Effective mass along ∇x from the ground state's density, in a face-centred cubic lattice with space group Fm3̄m

In the infinite continuum, H = −∇² + (∇²√ρ)/√ρ has ground state √ρ, where

ρ = 1 − 0.4 C₁ − 0.15 C₂
C₁ = cos x cos y cos z
C₂ = cos 3x cos y cos z + cyclic

For small k along ∇x the lowest band is φ|k|². Bound φ = m/m*, which is also a mean-field condensate's superfluid fraction at this density. “+ cyclic” adds the two images, under x → y → z → x, of all the terms before it in its sum.

Bounds are rounded outwards (lower ones down, upper ones up). Percentages come from the printed numbers.

For periodic u, the state √ρ exp(iκ(x + u)) has energy κ²J, where J = ⟨ρ|∇(x + u)|²⟩ is a mean over the cell. The best u is exact to order κ², so φ = min J. Term by term, 0.15 ≤ ρ ≤ 1.85, so φ ≥ 0.15. By Cauchy–Schwarz, any conserved current also gives a lower bound. A uniform one gives φ ≥ 1/⟨1/ρ⟩ ≥ 0.95, and straight streamlines (Leggett) the mean of each line's harmonic mean, φ ≥ 0.96. At fixed x, ρ averages to 1, so no u(x) improves on φ ≤ 1.

Any u has a residual r = ∇·ρ∇(x + u), and correcting it would lower J by exactly ⟨r (−∇·ρ∇)⁻¹ r⟩. Replacing ρ there by its extremes puts the minimum between J − R/0.15 and J − R/1.85, where R = ⟨r (−∇²)⁻¹ r⟩. These 19 waves are needed, with −∇²f = tf:

wave | t | mean square
f₁ = sin x cos y cos z | 3 | 1/8
f₂ = sin 3x cos y cos z | 11 | 1/8
f₃ = sin x cos 3y cos z + sin x cos y cos 3z | 11 | 1/4
f₄ = sin 2x | 4 | 1/2
f₅ = sin 2x cos 2y + sin 2x cos 2z | 8 | 1/2
f₆ = sin 2x cos 2y cos 2z | 12 | 1/8
f₇ = sin 4x | 16 | 1/2
f₈ = sin 4x cos 2y + sin 4x cos 2z | 20 | 1/2
f₉ = sin 2x cos 4y + sin 2x cos 4z | 20 | 1/2
f₁₀ = sin 4x cos 2y cos 2z | 24 | 1/8
f₁₁ = sin 2x cos 4y cos 2z + sin 2x cos 2y cos 4z | 24 | 1/4
f₁₂ = sin 4x cos 4y + sin 4x cos 4z | 32 | 1/2
f₁₃ = sin 6x | 36 | 1/2
f₁₄ = sin 4x cos 4y cos 2z + sin 4x cos 2y cos 4z | 36 | 1/4
f₁₅ = sin 2x cos 4y cos 4z | 36 | 1/8
f₁₆ = sin 6x cos 2y + sin 6x cos 2z | 40 | 1/2
f₁₇ = sin 2x cos 6y + sin 2x cos 6z | 40 | 1/2
f₁₈ = sin 6x cos 2y cos 2z | 44 | 1/8
f₁₉ = sin 2x cos 6y cos 2z + sin 2x cos 2y cos 6z | 44 | 1/4

∇x·∇C₁ = −f₁ and ∇x·∇C₂ = −3 f₂ − f₃. So u = 0 has r = 0.4 f₁ + 0.45 f₂ + 0.15 f₃ and R = 0.4²×(1/8)/3 + 0.45²×(1/8)/11 + 0.15²×(1/4)/11 ≈ 0.009479, giving 0.936 ≤ φ ≤ 0.995, which gains nothing from below. Next vary u in f₁, f₂ and f₃.

−∇·(C₁∇f₁) = (1/4) f₄ + (1/2) f₅ + (3/4) f₆
−∇·(C₂∇f₁) = (1/4) f₄ + (1/4) f₆ + (1/2) f₇ + (3/4) f₈ + (3/4) f₉ + f₁₀ + f₁₁
−∇·(C₁∇f₂) = (3/4) f₄ + f₅ + (5/4) f₆ + (3/2) f₇ + (7/4) f₈ + 2 f₁₀
−∇·(C₂∇f₂) = (1/2) f₅ + (3/2) f₆ + (5/4) f₈ + (5/4) f₉ + 3 f₁₀ + (3/2) f₁₁ + 2 f₁₂ + (9/4) f₁₃ + (9/4) f₁₄ + (5/2) f₁₆ + (11/4) f₁₈
−∇·(C₁∇f₃) = f₅ + (5/2) f₆ + (7/4) f₉ + 2 f₁₁
−∇·(C₂∇f₃) = (1/2) f₄ + (5/4) f₈ − (5/4) f₉ + 3 f₁₀ + (3/2) f₁₁ + 2 f₁₂ + (9/4) f₁₄ + (9/2) f₁₅ + (5/2) f₁₇ + (11/4) f₁₉

With coefficients c₁, c₂ and c₃, J = 1 − 0.1 c₁ − 0.1125 c₂ − 0.075 c₃ + 0.375 c₁² + 1.375 c₂² + 2.75 c₃². Near its minimum, u = 0.13 f₁ + 0.04 f₂ + 0.01 f₃ has J ≈ 0.99056 and
r = 0.01 f₁ + 0.01 f₂ + 0.04 f₃ + 0.030625 f₄ + 0.049 f₅ + 0.082875 f₆ + 0.03375 f₇ + 0.052 f₈ + 0.02725 f₉ + 0.074 f₁₀ + 0.03875 f₁₁ + 0.015 f₁₂ + 0.0135 f₁₃ + 0.016875 f₁₄ + 0.00675 f₁₅ + 0.015 f₁₆ + 0.00375 f₁₇ + 0.0165 f₁₈ + 0.004125 f₁₉.
Then R ≈ 0.000558 (its largest parts being 27% from f₅, 21% from f₄ and 13% from f₆), so 0.9868 ≤ φ ≤ 0.9903. The best u has the symmetry of ∇x·∇ρ, and all such waves up to a cutoff give:

symmetrized waves in u | J ≤ | φ ≥ | φ ≤ | width/(1 − φ) | time
5 with t ≤ 11 | 0.9903 | 0.9881 | 0.9901 | 20% | 1 ms
11 with t ≤ 20 | 0.98997 | 0.98927 | 0.98991 | 6.3% | 0.8 ms
25 with t ≤ 40 | 0.989834 | 0.989727 | 0.989826 | 0.97% | 5 ms
58 with t ≤ 75 | 0.989810 | 0.989796 | 0.989809 | 0.13% | 2 ms
131 with t ≤ 136 | 0.98980604 | 0.98980503 | 0.98980596 | 0.0091% | 7 ms
292 with t ≤ 243 | 0.98980574 | 0.98980569 | 0.98980574 | 0.00049% | 11 ms

So 1.01029925 ≤ m*/m ≤ 1.01029931. Second order in ρ − 1 gives 1 − 0.009479, which is provably too high, by about 7.0% of 1 − φ.

Changing the modulation gives:

ρ | second order | certified φ
1 − 0.2 C₁ − 0.075 C₂ | 0.9976 | [0.9975, 0.9976]
1 − 0.15 C₂ | 0.9972 | [0.9971, 0.9972]
1 − 0.4 C₁ | 0.9933 | [0.9932, 0.9933]